Exactly solvable pieces for the SU(3) Heisenberg model on a modulated body-centred cubic lattice, J = (2/3, 1, 1/2, 1)

SU(3) spins, each with three colours, sit on an infinite body-centred cubic lattice with a periodic pattern of couplings. Its 3D cell has six sites (A1, A2, B1, B2, C1, C2), and A2(−1,0,0) is A2 shifted by (−1,0,0) cells. Each cell's 24 bonds form four symmetry classes:
class 1, J₁ = 2/3: A1–A2, A1–A2(−1,0,0), A1–A2(0,−1,0), A1–A2(−1,−1,0) (making sheets)
class 2, J₂ = 1: B1–C1, B1–C1(−1,0,0), B1–C1(0,−1,0), B1–C1(−1,−1,0), B2–C2, B2–C2(1,0,0), B2–C2(0,−1,0), B2–C2(1,−1,0) (making sheets)
class 3, J₃ = 1/2: A1–B1, A1–B1(1,0,0), A1–B1(0,−1,0), A1–B1(1,−1,0), A2–B2(0,0,1), A2–B2(1,0,1), A2–B2(0,1,1), A2–B2(1,1,1) (making sheets)
class 4, J₄ = 1: C1–C2, C1–C2(1,0,0), C1–C2(0,1,0), C1–C2(1,1,0) (making sheets)
H = Σ J Pᵢⱼ counts each bond once, and Pᵢⱼ swaps two sites' colours. Bound the ground-state energy per site, e.

Decimal bounds are rounded outwards (lower ones down, upper ones up). Gaps and percentages come from the printed numbers.

Let pₖ be the mean of ⟨P⟩ over class k. The classes have 2/3, 4/3, 4/3 and 2/3 bonds per site, so e = (4/9)p₁ + (4/3)p₂ + (2/3)p₃ + (2/3)p₄. An operator inequality on a small piece, averaged over its symmetry copies, constrains p₁, p₂, p₃ and p₄ in any state. Minimizing e under such constraints gives a lower bound. A piece's sites are numbered as listed. The sum C of all swaps within a set equals Σ (column − row) over the boxes of its Young diagram, which has at most three rows, and subsets' diagrams combine by the Littlewood–Richardson rule. Diagrams are given by row lengths, in the order of the C terms.

Single bonds allow −1 ≤ p₁, p₂, p₃, p₄ ≤ 1, so e ≥ −28/9, with the optimum p = (−1, −1, −1, −1).

Stars.
(a) On the four-arm star {B1, C1, C1(−1,0,0), C1(0,−1,0), C1(−1,−1,0)}, P₁₂+P₁₃+P₁₄+P₁₅ = C(1…5) − C(2…5) has minimum −2, at [2,2,1] [2,2] (C = −2, 0) and [3,1,1] [3,1] (C = 0, 2), and next −1, at [4,1] [4] (C = 5, 6). Its four bonds of class 2 give 4p₂ ≥ −2, which the last optimum's −4 violates.
(b) On the eight-arm star {A1, A2, B1, A2(−1,0,0), A2(0,−1,0), B1(1,0,0), B1(0,−1,0), A2(−1,−1,0), B1(1,−1,0)}, P₁₂+P₁₃+P₁₄+P₁₅+P₁₆+P₁₇+P₁₈+P₁₉ = C(1…9) − C(2…9) has minimum −2, at [4,4,1] [4,4] (C = 6, 8), [5,3,1] [5,3] (C = 8, 10), [6,2,1] [6,2] (C = 12, 14) and others, and next −1. Its bonds 1–2, 1–4, 1–5, 1–8 (class 1) and 1–3, 1–6, 1–7, 1–9 (class 3) give 4p₁ + 4p₃ ≥ −2, which the last optimum's −8 violates.
(c) The eight-arm star {B1, A1, C1, A1(−1,0,0), A1(0,1,0), C1(−1,0,0), C1(0,−1,0), A1(−1,1,0), C1(−1,−1,0)} has the levels of (b). Its bonds 1–3, 1–6, 1–7, 1–9 (class 2) and 1–2, 1–4, 1–5, 1–8 (class 3) give 4p₂ + 4p₃ ≥ −2, which the last optimum's −8 violates.
(d) The eight-arm star {C1, B1, C2, B1(1,0,0), B1(0,1,0), C2(1,0,0), C2(0,1,0), B1(1,1,0), C2(1,1,0)} has the levels of (b). Its bonds 1–2, 1–4, 1–5, 1–8 (class 2) and 1–3, 1–6, 1–7, 1–9 (class 4) give 4p₂ + 4p₄ ≥ −2, which the last optimum's −8 violates.
By (a), (b), (c) and (d), e = (1/9)(4p₂) + (1/9)(4p₁ + 4p₃) + (1/18)(4p₂ + 4p₃) + (1/6)(4p₂ + 4p₄) ≥ −2/9 − 2/9 − 1/9 − 1/3 = −8/9, now at p = (−1/2, −1/2, 0, 0).

Complete multipartite pieces.
(e) On the square {A1, C1, B1, B1(1,0,0)} (opposite corners first), P₁₃+P₁₄+P₂₃+P₂₄ = C(1…4) − C(3,4) − C(1,2) has minimum −2, at [2,1,1] [2] [1,1] (C = −2, 1, −1) and [2,2] [2] [2] (C = 0, 1, 1), up to swapping like groups of sites, and next 0, for example at [2,1,1] [1,1] [1,1] (C = −2, −1, −1). Its bonds 2–3, 2–4 (class 2) and 1–3, 1–4 (class 3) give 2p₂ + 2p₃ ≥ −2, which the last optimum's −1 satisfies.
They gain nothing, as p = (−1/2, −1/2, 0, 0) still satisfies all 13 inequalities kept for these pieces. The others aren't listed here.

Trial states give upper bounds.
A group of n sites, antisymmetrized in n colours, has P = −1 inside. Between groups of n and m sites with s colours in common, ⟨P⟩ = s/(nm).
Colour {A1, A2(−1,0,0)} with 1,2, {B1} with 3, {B2} with 3 and {C1, C2} with 1,2, and repeat in every cell. Then p₁ = (−1 + 3 × 1/2)/4 = 1/8, p₂ = 0, p₃ = 0 and p₄ = (−1 + 3 × 1/2)/4 = 1/8, so e ≤ 5/36 < 0.1389.
Colour {A1, A2, A2(−1,0,0)} with 1,2,3, {B1, C1(−1,0,0), C1(−1,−1,0)} with 1,2,3, {B2, C2(0,−1,0), C2(1,−1,0)} with 1,2,3, {C1, B1(1,0,0), B1(1,1,0)} with 1,2,3, {A1(0,0,1), A1(0,−1,1), A2(0,−1,1)} with 1,2,3 and {B2(0,0,1), B2(0,−1,1), C2(0,−1,1)} with 1,2,3, and repeat by (1,2,0), (1,−1,0) and (0,1,1). Then p₁ = (4 × (−1) + 8 × 1/3)/12 = −1/9, p₂ = (8 × (−1) + 16 × 1/3)/24 = −1/9, p₃ = 1/3 and p₄ = 1/3, so e ≤ 20/81 < 0.2470.
Random colours have e = 28/27, and the first state gains 97/108 on that.

Each row keeps the pieces above it, except in the last column. Gaps run from the exact fractions above to the 5/36 of the first state, relative to that gain.
pieces added | inequalities kept for these pieces (the strongest for each left side) | e ≥ | gap | e ≥ from these and single bonds
single bonds | 8 | −3.1112 | 362% | −3.1112
stars | 19 | −0.8889 | 114% | −0.8889
complete multipartite pieces | 13 | −0.8889 | 114% | −1.5556
The last column also rests on:
  4p₁ ≥ −2, from equal weights on the square {A1, A1(1,0,0), A2, A2(0,−1,0)} (opposite corners first)
  2p₂ + 2p₄ ≥ −2, from equal weights on the square {B1, C2, C1, C1(−1,0,0)} (opposite corners first)
  for complete multipartite pieces, e = (1/3)(2p₂ + 2p₃) + (1/9)(4p₁) + (1/3)(2p₂ + 2p₄) ≥ −2/3 − 2/9 − 2/3 = −14/9
Of the inequalities kept in all rows together, 25 aren't printed above, as no bound in the table needs them.

So −0.8889 ≤ e ≤ 0.1389. The first state leaves slack 2 in (a), 5/2 in (b), 2 in (c) and 5/2 in (d). Multiplied by 1/9, 1/9, 1/18 and 1/6, that is 22%, 27%, 11% and 41% of the gap of 37/36 (101% in all, owing to rounding). With e ≤ 5/36, single bonds and the lettered inequalities force −0.500 ≤ p₂ ≤ 0.938.

With unweighted pieces alone, the bound depends on the number of colours as follows:
colours | inequalities that decide | e ≥
2 | 4p₂ ≥ −1 (four-arm star); 4p₁ + 4p₃ ≥ −1 (eight-arm star); 4p₂ + 4p₃ ≥ −1 (eight-arm star); 4p₂ + 4p₄ ≥ −1 (eight-arm star) | −4/9
3 | 4p₂ ≥ −2 (four-arm star); 4p₁ + 4p₃ ≥ −2 (eight-arm star); 4p₂ + 4p₃ ≥ −2 (eight-arm star); 4p₂ + 4p₄ ≥ −2 (eight-arm star) | −8/9
4 | 4p₂ ≥ −3 (four-arm star); 4p₁ + 4p₃ ≥ −3 (eight-arm star); 4p₂ + 4p₃ ≥ −3 (eight-arm star); 4p₂ + 4p₄ ≥ −3 (eight-arm star) | −4/3
5 | p₂ ≥ −1 (bond); 4p₁ + 4p₃ ≥ −4 (eight-arm star); 4p₂ + 4p₃ ≥ −4 (eight-arm star); 4p₂ + 4p₄ ≥ −4 (eight-arm star) | −16/9
6 | p₂ ≥ −1 (bond); 4p₁ + 4p₃ ≥ −5 (eight-arm star); 4p₂ + 4p₃ ≥ −5 (eight-arm star); 4p₂ + 4p₄ ≥ −5 (eight-arm star) | −19/9
8 | p₂ ≥ −1 (bond); 4p₁ + 4p₃ ≥ −7 (eight-arm star); 4p₂ + 4p₃ ≥ −7 (eight-arm star); 4p₂ + 4p₄ ≥ −7 (eight-arm star) | −25/9